Temple and Schur bounds for Mn₄ as a square

All 4 sites are Mn³⁺ (s = 2). H = Σ J Sᵢ·Sⱼ over 4 bonds (model values, cm⁻¹):
J = 5 on 1–4
J = 4 on 1–2, 2–3, 3–4
Bound E(S), the lowest energy of total spin S, and find the ground state's spin.

Bounds are rounded outwards (lower ones down, upper ones up), and the squared elements w and the terms of Schur's sum are rounded up. Errors and differences come from the printed numbers.

With S(…) summing spins, H is H₀ = 4 S(1,3)·S(2,4) plus V = S₁·S₄. If S(1,3) and S(2,4) have spins a and b, H₀ has Kambe's levels ε = −2 a(a+1) − 2 b(b+1) + 2 S(S+1). Also S₁·S₄ ≥ −2×(2 + 1) = −6.

By Weyl, a sector's nth level is at least its nth ε − 6; ρ is this bound for n = 2. Its first Kambe state has ⟨H⟩ = η ≥ E, where each bond of V adds J × projection factors × the dot product of the groups it joins. V's squared elements w to other states follow from 6j symbols, and only nonzero ones are listed. Temple gives E ≥ η − Σw/(ρ − η) if η < ρ. The Schur complement gives E ≥ L if L < ρ and Σ w/(ε − 6 − L) ≤ η − L.

S = 0, 5 multiplets: (a, b) = (4, 4) at ε = −80, (3, 3) at −48, (2, 2) at −24, (1, 1) at −8, …
  η = −80 + 1×(1/2)×(1/2)×(−20) = −85, and ρ = −54.
  To (3, 3) at −48: w < 1.286
  Temple: E ≥ −85 − 1.286/31 ≥ −85.0415.
  Schur: L = −85.0415 works, as 1.286/31.0415 ≤ 0.04143 ≤ 0.0415.

S = 1, 12 multiplets: (a, b) = (4, 4) at ε = −76, (3, 4) at −60, (4, 3) at −60, (3, 3) at −44, …
  η = −76 + 1×(1/2)×(1/2)×(−19) = −80.75, and ρ = −66.
  To (3, 4) at −60: w = 5/16 = 0.3125
  To (4, 3) at −60: w = 5/16 = 0.3125
  To (3, 3) at −44: w < 1.206
  Temple: E ≥ −80.75 − 1.831/14.75 ≥ −80.8742.
  Schur: L = −80.8313 works, as 0.3125/14.8313 + 0.3125/14.8313 + 1.206/30.8313 ≤ 0.02108 + 0.02108 + 0.03912 = 0.08128 ≤ 0.0813.

Diagonalization certifies −85.037851 ≤ E(0) ≤ −85.037850. Errors from that upper end, relative to η − E ≈ −85 + 85.03785 = 0.03785, with Schur and Ritz keeping the lowest Kambe states exactly:
  Weyl: ≥ −86 (2542%)
  Temple: ≥ −85.0415 (9.6%)
  1 state: ≥ −85.0415 (9.6%), ≤ −85 (100%)
  2 states: ≥ −85.037857 (0.018%), ≤ −85.037773 (0.20%)
  3 states: ≥ −85.037851 (<0.01%), ≤ −85.037849 (<0.01%)
Second-order perturbation theory, −85 − 1.286/32 ≈ −85.0402, is too low by 6.2% of η − E.

For other spins Weyl gives E(2) ≥ −74 from (4, 4), E(3) ≥ −62 from (4, 4), E(4) ≥ −46 from (4, 4), and no less for the rest. So S = 0 is lowest, by between −80.8313 + 85.03785 = 4.20655 and −80.75 + 85.037851 = 4.287851 cm⁻¹.